The saturation field of a Heisenberg magnet on two triangles that share a side

Site i has spin sᵢ and spin vector Sᵢ (ħ = 1). When −BΣᵢ Sᵢᶻ is added, the fully polarized state is a ground state exactly when B ≥ B*. Enclose B* for
  (a) H = S₁·S₂ + S₁·S₃ + S₂·S₃ + S₂·S₄ + S₃·S₄, with all spins 1/2
  (b) H = S₁·S₂ + S₁·S₃ + 3S₂·S₃ + S₂·S₄ + S₃·S₄, with all spins 1/2
  (c) H = S₁·S₂ + S₁·S₃ + S₂·S₃ + S₂·S₄ + S₃·S₄, with spin 3/2 on sites 1 and 4; 1/2 on sites 2 and 3
  (d) H = 2S₁·S₂ + 2S₁·S₃ + S₂·S₃ + 2S₂·S₄ + 2S₃·S₄, with all spins 5/2

(a) Put nᵢ = sᵢ − Sᵢᶻ ≥ 0 and let J be the couplings. Counted from the polarized state, the energy is Σ Jnᵢnⱼ + Σ (B − Σⱼ Jsⱼ)nᵢ plus the transverse exchange. With |A|² = A†A, that exchange is the cross part of W/2, where
  W = (1/2)|2S₁⁺ + S₂⁺ + S₃⁺|² + (1/2)|S₂⁺ + S₃⁺ + 2S₄⁺|².
The rest of W is Σ κᵢSᵢ⁻Sᵢ⁺, and Sᵢ⁻Sᵢ⁺ = nᵢ(2sᵢ + 1 − nᵢ) ≤ 2sᵢnᵢ. Both W and Σ Jnᵢnⱼ are nonnegative and can be dropped. So no number of flips lowers the energy once B ≥ Σⱼ Jsⱼ + κᵢsᵢ at every site:
site | Σⱼ Jsⱼ | κᵢ | field
1 | 1 | 2 | 2
2 | 3/2 | 1/2 + 1/2 = 1 | 2
3 | 3/2 | 1/2 + 1/2 = 1 | 2
4 | 1 | 2 | 2
So B* ≤ 2.

One magnon, made by Σ uᵢSᵢ⁻, lowers the energy if B < Σ Jsᵢsⱼ(uᵢ − uⱼ)²/Σ sᵢuᵢ². With u = (0, −1, 1, 0),
  B* ≥ [1² + (1/4)·2²]/[1²] = 2. The bounds meet, so B* = 2.

(b) Now
  W = (1/6)|6S₁⁺ + S₂⁺ + S₃⁺|² + (1/6)|S₂⁺ + S₃⁺ + 6S₄⁺|² + (8/3)|S₂⁺ + S₃⁺|².
It is enough that B reach these fields:
site | Σⱼ Jsⱼ | κᵢ | field
1 | 1 | 6 | 4
2 | 5/2 | 1/6 + 1/6 + 8/3 = 3 | 4
3 | 5/2 | 1/6 + 1/6 + 8/3 = 3 | 4
4 | 1 | 6 | 4
So B* ≤ 4.

With u = (0, 1, −1, 0),
  B* ≥ [1² + (3/4)·2²]/[1²] = 4. The bounds meet, so B* = 4.

(c) Now
  W = (1/2)|2S₁⁺ + S₂⁺ + S₃⁺|² + (1/2)|S₂⁺ + S₃⁺ + 2S₄⁺|².
It is enough that B reach these fields:
site | Σⱼ Jsⱼ | κᵢ | field
1 | 1 | 2 | 4
2 | 7/2 | 1/2 + 1/2 = 1 | 4
3 | 7/2 | 1/2 + 1/2 = 1 | 4
4 | 1 | 2 | 4
So B* ≤ 4.

With u = (−1, 3, 3, −1),
  B* ≥ [3·4²]/[3·1² + 3²] = 4. The bounds meet, so B* = 4.

(d) Now
  W = |2S₁⁺ + S₂⁺ + S₃⁺|² + 2|S₂⁺ + S₄⁺|² + 2|S₃⁺ + S₄⁺|².
It is enough that B reach these fields:
site | Σⱼ Jsⱼ | κᵢ | field
1 | 10 | 4 | 20
2 | 25/2 | 1 + 2 = 3 | 20
3 | 25/2 | 1 + 2 = 3 | 20
4 | 10 | 2 + 2 = 4 | 20
So B* ≤ 20.

With u = (1, −1, −1, 1),
  B* ≥ [50·2²]/[10·1²] = 20. The bounds meet, so B* = 20.